Γ₈⊗t₂ Jahn–Teller model: sixth level of a sector

An electronic quartet is coupled to three degenerate vibrations aᵢ through Hermitian 4×4 matrices with ΓᵢΓₖ + ΓₖΓᵢ = 2δᵢₖ. Their number of quanta, N = Σaᵢ†aᵢ, has no cut-off, and in units of one quantum
H = N + ΣᵢΓᵢ(aᵢ + aᵢ†).
Enclose the sixth-lowest eigenvalue E among the states that H connects to a state with no quanta.

Bounds are rounded outwards (lower ones down, upper ones up). Gaps come from the printed numbers.

With A = ΣΓᵢaᵢ, anticommutation gives AA† + A†A = 2N + 3. So repeated A† generates a chain from N = 0, along which A†A takes the values 0, 3, 2, 5, 4, …. In this chain d(n) = ⟨n|H|n⟩ and β(n) = ⟨n−1|H|n⟩², counting sites from 0.
d(2j) = 2j, β(2j) = 2j.
d(2j+1) = 2j + 1, β(2j+1) = 2j+3.
Thus d = 0, 1, 2, 3, 4, 5, 6, 7, … and β = 0, 3, 2, 5, 4, 7, 6, 9, ….

For any weight q > 0, a link can lower the energy by at most qψ(n)² + (β/q)ψ(n−1)², by a completed square. So H ≥ diag R, with R(n) = d(n) − q(n) − β(n+1)/q(n+1) and q(0) = 0. For the tail, q(2j) = 0.4(2j) and q(2j+1) = 0.32(2j+3) give
R(2j) = 2j − 0.4(2j) − 3.125 = 1.2j − 3.125,
R(2j+1) = 2j + 1 − 0.32(2j+3) − 2.5 = 1.36j − 2.46.
Beyond site 16, R(n) ≥ R(18) = 7.675 ≥ x = 4.019, so there the pivots of H − x, eliminated inwards by p(n) = d(n) − x − β(n+1)/p(n+1), are at least q(n). From q(17) = 6.08, rounding down:
p(16): 11.981 − 19/6.08 → 8.856
p(15): 10.981 − 16/8.856 → 9.174
p(14): 9.981 − 17/9.174 → 8.127
p(13): 8.981 − 14/8.127 → 7.258
p(12): 7.981 − 15/7.258 → 5.914
p(11): 6.981 − 12/5.914 → 4.951
p(10): 5.981 − 13/4.951 → 3.355
p(9): 4.981 − 10/3.355 → 2
p(8): 3.981 − 11/2 → −1.519
p(7): 2.981 + 8/1.519 → 8.247
p(6): 1.981 − 9/8.247 → 0.889
p(5): 0.981 − 6/0.889 → −5.769
p(4): −0.019 + 7/5.769 → 1.194
p(3): −1.019 − 4/1.194 → −4.37
p(2): −2.019 + 5/4.37 → −0.875
p(1): −3.019 + 2/0.875 → −0.734
p(0): −4.019 + 3/0.734 → 0.068
With five negative pivots, Sylvester's law of inertia allows at most five levels below x, so E ≥ 4.019.

Cutting the chain after site 16 can only raise each level (Ritz). At x = 4.021, rounding up:
p(16): 11.979 → 11.979
p(15): 10.979 − 16/11.979 → 9.644
p(14): 9.979 − 17/9.644 → 8.217
p(13): 8.979 − 14/8.217 → 7.276
p(12): 7.979 − 15/7.276 → 5.918
p(11): 6.979 − 12/5.918 → 4.952
p(10): 5.979 − 13/4.952 → 3.354
p(9): 4.979 − 10/3.354 → 1.998
p(8): 3.979 − 11/1.998 → −1.526
p(7): 2.979 + 8/1.526 → 8.222
p(6): 1.979 − 9/8.222 → 0.885
p(5): 0.979 − 6/0.885 → −5.8
p(4): −0.021 + 7/5.8 → 1.186
p(3): −1.021 − 4/1.186 → −4.393
p(2): −2.021 + 5/4.393 → −0.882
p(1): −3.021 + 2/0.882 → −0.753
p(0): −4.021 + 3/0.753 → −0.036
Six are negative, so E < 4.021.

Likewise, with more digits and enough sites to converge, for levels 1 to 7:
level | uncoupled | lower | upper
1 | 0 | −1.6622 | −1.6621
2 | 1 | −0.3686 | −0.3685
3 | 2 | 0.9710 | 0.9711
4 | 3 | 2.1454 | 2.1455
5 | 4 | 2.8822 | 2.8823
6 | 5 | 4.0201 | 4.0202
7 | 6 | 5.0543 | 5.0544
Levels 4 and 5 stay at least 0.736 apart.

Levels 5 to 7 have the mean spacing D ≈ 1.09. Each row is a separate certificate, whose pivots keep more digits than the worked ones.
last site kept | lower (pivots) | upper (chain cut there) | gap/D | time
5 | 0.47 (tail) | 7.68 | 6.6 | 2 ms
7 | 1.67 (tail) | 5.30 | 3.3 | 3 ms
10 | 3.92 | 4.31 | 0.36 | 3 ms
13 | 4.012 | 4.031 | 0.017 | 3 ms
16 | 4.02001 | 4.02018 | 1.6e-4 | 5 ms
20 | 4.020107112 | 4.020107141 | 2.7e-8 | 4 ms
(tail): set by the least R further out.

The uncertified eigenvector's largest weights are 18% on site 9, 16% on site 10 and 14% on site 6, with ⟨N⟩ ≈ 6.93.